Model of an ion on its first red and second blue sidebands with a Stark term: which of two sectors lies lower

A doublet (σz = ±1, σ₊ = σ₋† = |↑⟩⟨↓|) couples to an untruncated oscillator a. In units of a's quantum,
H = a†a + 0.1σz + 0.25σz a†a + (aσ₊ + a†σ₋) + 0.2(a†²σ₊ + a²σ₋).
E₁ is the lowest energy among the states that H connects to |0,↓⟩ (no quanta), and E₂ the same for |0,↑⟩. Enclose E₂ − E₁.

Bounds are rounded outwards (lower ones down, upper ones up), and pivots are rounded down. Gaps come from the printed numbers.

First sector. aσ₊ annihilates |0,↓⟩, and a†²σ₊ and a†σ₋ alternately generate |0,↓⟩, |2,↑⟩, |3,↓⟩, |5,↑⟩, |6,↓⟩, …. In this chain d(n) = ⟨n|H|n⟩ and β(n) = ⟨n−1|H|n⟩², counting sites from 0.
|3j,↓⟩: d(2j) = 3j − 0.1 − 0.25(3j) = 2.25j − 0.1, β(2j) = 3j.
|3j+2,↑⟩: d(2j+1) = (3j+2) + 0.1 + 0.25(3j+2) = 3.75j + 2.6, β(2j+1) = 0.04(3j+2)(3j+1).
Thus d = −0.1, 2.6, 2.15, 6.35, 4.4, 10.1, 6.65, 13.85, … and β = 0, 0.08, 3, 0.8, 6, 2.24, 9, 4.4, ….

Second sector. a²σ₋ annihilates |0,↑⟩, and a†σ₋ and a†²σ₊ alternately generate |0,↑⟩, |1,↓⟩, |3,↑⟩, |4,↓⟩, |6,↑⟩, ….
|3j,↑⟩: d(2j) = 3j + 0.1 + 0.25(3j) = 3.75j + 0.1, β(2j) = 0.04(3j)(3j−1).
|3j+1,↓⟩: d(2j+1) = (3j+1) − 0.1 − 0.25(3j+1) = 2.25j + 0.65, β(2j+1) = 3j+1.
Thus d = 0.1, 0.65, 3.85, 2.9, 7.6, 5.15, 11.35, 7.4, … and β = 0, 1, 0.24, 4, 1.2, 7, 2.88, 10, ….

In the second sector, ψ = (20, −16, 2, −1) has Σψ² = 661 and Σdψ² = 40 + 166.4 + 15.4 + 2.9 = 224.7, and the links subtract 2(320√1 + 32√0.24 + 2√4) ≥ 679.35, so ⟨H⟩ ≤ (224.7 − 679.35)/661 ≤ −0.687. For any weight q > 0, a link can lower the energy by at most qψ(n)² + (β/q)ψ(n−1)², by a completed square. So H ≥ diag R, with R(n) = d(n) − q(n) − β(n+1)/q(n+1) and q(0) = 0. In the first sector, q(2j) = 0.625(3j) and q(2j+1) = 0.625(3j+2) give
R(2j) = 2.25j − 0.1 − 0.625(3j) − 0.064(3j+1) = 0.183j − 0.164,
R(2j+1) = 3.75j + 2.6 − 0.625(3j+2) − 1.6 = 1.875j − 0.25.
Beyond site 3, R(n) ≥ R(4) = 0.202 ≥ x = −0.16, so there the pivots of H − x, eliminated inwards by p(n) = d(n) − x − β(n+1)/p(n+1), are at least q(n). From q(4) = 3.75, rounding down:
p(3): 6.51 − 6/3.75 → 4.91
p(2): 2.31 − 0.8/4.91 → 2.147
p(1): 2.76 − 3/2.147 → 1.362
p(0): 0.06 − 0.08/1.362 → 0.001
All are positive, so E₁ ≥ −0.16 > −0.687 ≥ E₂.

Conversely, for E₁, ψ = (50, −10, 8, −1) has Σψ² = 2665 and Σdψ² = −250 + 260 + 137.6 + 6.35 = 153.95, and the links subtract 2(500√0.08 + 80√3 + 8√0.8) ≥ 574.2, so ⟨H⟩ ≤ (153.95 − 574.2)/2665 ≤ −0.157. For E₂, q(2j) = 0.625(3j) and q(2j+1) = 0.625(3j+1) give
R(2j) = 3.75j + 0.1 − 0.625(3j) − 1.6 = 1.875j − 1.5,
R(2j+1) = 2.25j + 0.65 − 0.625(3j+1) − 0.064(3j+2) = 0.183j − 0.103.
Beyond site 3, R(n) ≥ R(5) = 0.263 ≥ x = −0.691, and from q(4) = 3.75:
p(3): 3.591 − 1.2/3.75 → 3.271
p(2): 4.541 − 4/3.271 → 3.318
p(1): 1.341 − 0.24/3.318 → 1.268
p(0): 0.791 − 1/1.268 → 0.002
Hence 0.527 ≤ E₁ − E₂ ≤ −0.157 + 0.691 = 0.534.

With more digits, and the two gaps' sum relative to the splitting of about 0.530:
last site kept | E₁ | E₂ | both gaps/splitting | decided | time
1 | [−0.169, −0.129] | [−0.712, −0.662] | 0.17 | yes | 7 ms
2 | [−0.1615, −0.1550] | [−0.693, −0.681] | 0.035 | yes | 6 ms
3 | [−0.1588, −0.1577] | [−0.68931, −0.68843] | 0.0037 | yes | 8 ms
4 | [−0.15868, −0.15856] | [−0.688899, −0.688803] | 4.1e-4 | yes | 7 ms
5 | [−0.158622, −0.158611] | [−0.6888780, −0.6888702] | 3.5e-5 | yes | 8 ms
So −0.530267 ≤ E₂ − E₁ ≤ −0.530248 from the last row, against 0.2 without the coupling. The last row's upper states have ⟨a†a⟩ ≈ 0.163 and ⟨σz⟩ ≈ −0.918, against ⟨a†a⟩ ≈ 0.415 and ⟨σz⟩ ≈ 0.236 (uncertified).

With the couplings scaled by λ:
λ | E₂ − E₁
0.25 | [0.104, 0.105]
0.5 | [−0.0915, −0.0914]
0.75 | [−0.314, −0.313]
1 | [−0.531, −0.530]
1.25 | [−0.675, −0.674]
1.5 | [−0.600, −0.599]
2 | [−0.171, −0.170]
Both levels are continuous in λ, so they cross between λ = 0.25 and 0.5.